Flux 0 or π in the attractive Hubbard model on the triangular necklace

Spin-½ electrons move on an infinite one-dimensional lattice with sites A, B and C in each cell. Each cell's bonds, with the far end's cell offset in brackets, are of three types:
  α (in triangles): A–B, A–C
  β (in triangles): B–C
  γ (backbone): A–A(1)
Coordination numbers are 4 for A, and 2 for B and C.

  H = −Σ_bonds t T_ij + Σ_sites U d_i,

with T_ij = Σ_σ (c†_iσ c_jσ + h.c.), n_i = n_i↑ + n_i↓ and d_i = n_i↑ n_i↓. Here t = 1 and U = −8. In a second model t has the opposite sign on B–C, in every cell. Which has the lower ground-state energy per site e, at n = 1/3, 2/3, 1, 4/3 and 5/3 electrons per site?

Bounds are rounded outwards (lower ones down, upper ones up), and a tiny safety margin can shift even round values. Gaps come from the printed numbers.

Only the product of signs around a ring matters. The mean diagonal element of the k-th power of the matrix −t_ij sums closed walks of k steps. For k = 2 to 5 it is 8/3, −2, 40/3 and −50/3 in the first model, and 8/3, 2, 40/3 and 50/3 in the second, so rings of three sites tell them apart.

Lower bounds come from Anderson's argument. In a symmetry-averaged state equivalent terms have equal means, so one cell of H − μ Σ n_i has the same mean as any cluster operator h with the same total coefficient for each type of term. That mean is at least the lowest level of h over all particle numbers. The equivalent sites are B ~ C. In the second model the symmetries may change signs of c, so within a type a hopping on a reversed bond counts with a minus sign. The coefficients are optimized on the sites A0 B0 C0 A1, and then on A0 A1 B1 C1 A2 B2 C2 A3, there with T_ij and S_i·S_j allowed on further pairs (S_i the spin at i), in 4 s a point. Sites are named by position, so B1 is site B of cell 1. Upper bounds are from matrix-product states of bond dimension up to 56. The gap between the two is given relative to the energy that the upper bound gains over uncorrelated sites, filled at random so as to minimize just the on-site terms.

For the first model at n = 1, with sites numbered from 1 as listed, the coefficients on four sites, at μ = −3.73, round to
  h = −2(T_12 + T_13)/2 − T_23 − T_14 − 8.93 d_1 + 0.93 d_4 − 16(d_2 + d_3)/2 + 4.25 n_1 − 0.52 n_4 + 7.46(n_2 + n_3)/2.
With 0, 1, 2, … electrons the lowest levels are about 0.00, −0.75, −1.85, −2.33, −2.462, −2.460, −2.453, −2.23, −1.62. The proved minimum gives e ≥ [−2.4623 − 3.73 × 3]/3 ≥ −4.5508.

For the second, the coefficients on four sites, at μ = −4.27, round to
  h = −2(T_12 + T_13)/2 + T_23 − T_14 − 8.93 d_1 + 0.93 d_4 − 16(d_2 + d_3)/2 + 4.68 n_1 − 0.41 n_4 + 8.54(n_2 + n_3)/2.
The levels are about 0.00, −0.61, −0.833, −0.840, −0.842, −0.71, −0.23, 0.87, 1.62. The proved minimum gives e ≥ [−0.8423 − 4.27 × 3]/3 ≥ −4.5508.

The table's other lower bounds, including all those on 8 sites, come from separate certificates that are not shown. Unless stated otherwise, what follows uses the better lower bound in each row.
n | model | lower bound, 4 sites | lower bound, 8 sites | upper bound | uncorrelated sites | gap
1/3 | first | −1.7262 | −1.5973 | −1.5834 | −1.3333 | 5.6%
1/3 | second | −1.6911 | −1.5491 | −1.5338 | −1.3333 | 7.6%
2/3 | first | −3.1817 | −3.0911 | −3.0879 | −2.6667 | 0.76%
2/3 | second | −3.1255 | −2.9912 | −2.9785 | −2.6667 | 4.1%
1 | first | −4.5508 | −4.4087 | −4.3909 | −4.0000 | 4.6%
1 | second | −4.5508 | −4.4087 | −4.3909 | −4.0000 | 4.6%
4/3 | first | −5.7922 | −5.6578 | −5.6451 | −5.3333 | 4.1%
4/3 | second | −5.8483 | −5.7577 | −5.7545 | −5.3333 | 0.76%
5/3 | first | −7.0244 | −6.8824 | −6.8672 | −6.6667 | 7.6%
5/3 | second | −7.0595 | −6.9307 | −6.9167 | −6.6667 | 5.6%

The second energy minus the first lies, at
  n = 1/3: between −1.5491 + 1.5834 = 0.0343 and −1.5338 + 1.5973 = 0.0635, so the first model is lower.
  n = 2/3: between −2.9912 + 3.0879 = 0.0967 and −2.9785 + 3.0911 = 0.1126, so the first model is lower.
  n = 1: between −4.4087 + 4.3909 = −0.0178 and −4.3909 + 4.4087 = 0.0178, so these bounds do not decide. The energies are in fact equal: up to signs of c the second model reverses every t, and so does particle–hole conjugation.
  n = 4/3: between −5.7577 + 5.6451 = −0.1126 and −5.7545 + 5.6578 = −0.0967, so the second model is lower.
  n = 5/3: between −6.9307 + 6.8672 = −0.0635 and −6.9167 + 6.8824 = −0.0343, so the second model is lower.
The 4-site bounds decide none of these. By continuity the two energies cross between n = 2/3 and 4/3.